The scattering length of the finite-range potential (1 − r³)²/r in the s wave, bounded by its Born series

In the continuum in three dimensions, H = −∇² + g v(r) (ħ = 1, mass ½), with v(r) = (1 − r³)²/r for r < 1 and v = 0 beyond. At zero energy and ℓ = 0 the radial function R approaches 1 − a/r. How tightly do N Born terms confine a at g = 60 and g = −1.3, and what changes with ℓ = 1?

Bounds are rounded outwards (lower ones down, upper ones up), as is the limit on the eigenvalues x, but coefficients in formulas go to the nearest. Percentages, except shares of μ, come from the printed numbers.

Expand R = Σ(−g)ⁿfₙ from the free solution f₀ = 1. Later orders are bounded and solve −fₙ₊₁″ − 2fₙ₊₁′/r = v fₙ with fₙ₊₁′(1) = −fₙ₊₁(1). Then a = m₀g − m₁g² + m₂g³ − …, with mₙ = fₙ₊₁(1).

v f₀ = 1/r − 2r² + r⁵
f₁ = 9/14 − r/2 + r⁴/10 − r⁷/56
m₀ = 9/40 = 0.225
v f₁ = 9/(14r) − 1/2 − 9r²/7 + 11r³/10 + 9r⁵/14 − 201r⁶/280 + 19r⁹/140 − r¹²/56
f₂ = 262683/862400 − 9r/28 + r²/12 + 9r⁴/140 − 11r⁵/300 − 9r⁷/784 + 67r⁸/6720 − 19r¹¹/18480 + r¹⁴/11760
m₁ = 11/120 ≈ 0.09166667
v f₂ = 262683/(862400r) − 9/28 + r/12 − 262683r²/431200 + 99r³/140 − 61r⁴/300 + 262683r⁵/862400 − 1809r⁶/3920 + 5599r⁷/33600 + 171r⁹/1960 − 10651r¹⁰/184800 − 9r¹²/784 + 2089r¹³/172480 − 31r¹⁶/25872 + r¹⁹/11760
f₃ = 14593151/108662400 − 262683r/1724800 + 3r²/56 − r³/144 + 262683r⁴/8624000 − 33r⁵/1400 + 61r⁶/12600 − 262683r⁷/48294400 + 201r⁸/31360 − 5599r⁹/3024000 − 57r¹¹/86240 + 10651r¹²/28828800 + 3r¹⁴/54880 − 2089r¹⁵/41395200 + 31r¹⁸/8848224 − r²¹/5433120
m₂ ≈ 0.03919152
m₃ ≈ 0.01688620, m₄ ≈ 0.007286096, m₅ ≈ 0.003144702, m₆ ≈ 0.001357339

These are moments of a positive measure μ on the eigenvalues x of the Birman–Schwinger kernel K = √v (−∇²)⁻¹ √v, and a = ∫ g dμ/(1 + gx). Here Tr K = 9/14 ≈ 0.64286 and Tr K² = 12069/61600 ≈ 0.19593, which exceeds each x², so 0 < x < 1/2.2. For g > −2.2, Jensen's inequality for dμ shows that (9g/40)/(1 + 11g/27) is below a for repulsion and above it for attraction. For x dμ it gives a ≤ 9g/40 − (11g²/120)/(1 + 0.427544g). For (1 − 2.2x)dμ, whose mean is (m₁ − 2.2m₂)/(m₀ − 2.2m₁) ≈ 0.233371, it gives a ≥ 0.0479534g/(1 + 0.233371g) + 0.177047g/(1 + 5g/11). With m₀m₂ − m₁² ≈ 0.00041531, m₀m₃ − m₁m₂ ≈ 0.00020684 and m₁m₃ − m₂² ≈ 0.000011926, the two-point Gauss rule sharpens the first formula to (9g/40 + 0.0203900g²)/(1 + 0.498029g + 0.0287164g²). Decimals are shown rounded, while these formulas, the Born sums and the bounds use unrounded ones. The tables use such rules for N moments, fixing nodes at the ends of the range as needed (Radau, Lobatto), and gaps are relative to a as found by direct integration.

At g = 60 the series diverges, its radius being below m₀/m₁ ≈ 2.455:
N | Born sum | lower | upper | gap
1 | 13.50 | 0.477 | 13.5 | 1920%
2 | −316.5 | 0.530 | 1.83 | 192%
3 | 8149 | 0.567 | 1.119 | 81%
4 | −210700 | 0.647 | 1.024 | 56%
5 | 5455000 | 0.649 | 0.712 | 9.3%
6 | −1.413×10⁸ | 0.6735 | 0.708 | 5.1%
7 | 3.658×10⁹ | 0.6738 | 0.6801 | 0.93%
Direct integration (uncertified) gives 0.6777, so the upper bound has 92% of the slack at N = 4. The hard sphere's a ≤ 1 beats the upper bound up to N = 4.

At g = −1.3 the sector has no bound state, since 1.3 < 2.2:
N | Born sum | lower | upper | gap
1 | −0.2925 | −0.715 | −0.292 | 66%
2 | −0.4474 | −0.672 | −0.621 | 7.9%
3 | −0.5335 | −0.6522 | −0.6412 | 1.7%
4 | −0.5817 | −0.6453 | −0.643345 | 0.30%
5 | −0.6088 | −0.643441 | −0.6433857 | 0.0086%
6 | −0.6240 | −0.6433894 | −0.643387264 | 0.00033%
Direct integration (uncertified) gives −0.643387282, so the four-term sum misses by 9.6% and the Gauss rule by 0.0066%.

With ℓ = 1, R approaches r − a/r², R/r = Σ(−g)ⁿfₙ, f₀ = 1 and −fₙ₊₁″ − 4fₙ₊₁′/r = v fₙ with fₙ₊₁′(1) = −3fₙ₊₁(1):
v f₀ = 1/r − 2r² + r⁵
f₁ = 3/14 − r/4 + r⁴/14 − r⁷/70
m₀ = 3/140 ≈ 0.02142857
v f₁ = 3/(14r) − 1/4 − 3r²/7 + 4r³/7 + 3r⁵/14 − 57r⁶/140 + r⁹/10 − r¹²/70
f₂ = 2421/86240 − 3r/56 + r²/40 + 3r⁴/196 − r⁵/70 − 3r⁷/980 + 57r⁸/12320 − r¹¹/1540 + r¹⁴/16660
m₁ = 549/366520 ≈ 0.001497872
v f₂ = 2421/(86240r) − 3/56 + r/40 − 2421r²/43120 + 6r³/49 − 9r⁴/140 + 2421r⁵/86240 − 171r⁶/1960 + 717r⁷/12320 + 3r⁹/140 − 149r¹⁰/6160 − 3r¹²/980 + 1755r¹³/293216 − 141r¹⁶/183260 + r¹⁹/16660
f₃ = 554401/184726080 − 2421r/344960 + 3r²/560 − r³/720 + 2421r⁴/1207360 − 3r⁵/980 + r⁶/840 − 2421r⁷/6036800 + 171r⁸/172480 − 239r⁹/443520 − 3r¹¹/21560 + 149r¹²/1108800 + 3r¹⁴/233240 − 13r¹⁵/586432 + 47r¹⁸/23090760 − r²¹/8396640
m₂ = 38503/307876800 ≈ 0.0001250598
m₃ ≈ 0.00001098479
Now Tr K = 3/14 ≈ 0.21429 and Tr K² = 9/880 ≈ 0.010227, so 0 < x < 1/9.8. For g > −9.8, 0.0111626g/(1 + 59879g/1484280) + 0.0102660g/(1 + 5g/49) ≤ a ≤ 3g/140 − (549g²/366520)/(1 + 38503g/461160). At g = 60 that is 0.282 ≤ a ≤ 0.389, around the integrated 0.3162, a gap of 34% instead of 81%. The Gauss rule (3g/140 + 0.000863165g²)/(1 + 0.110182g + 0.00186566g²) gives a ≥ 0.3066. Numerically, the largest x is 1/11.07 instead of 1/2.317, and its share of μ 68% instead of 93%.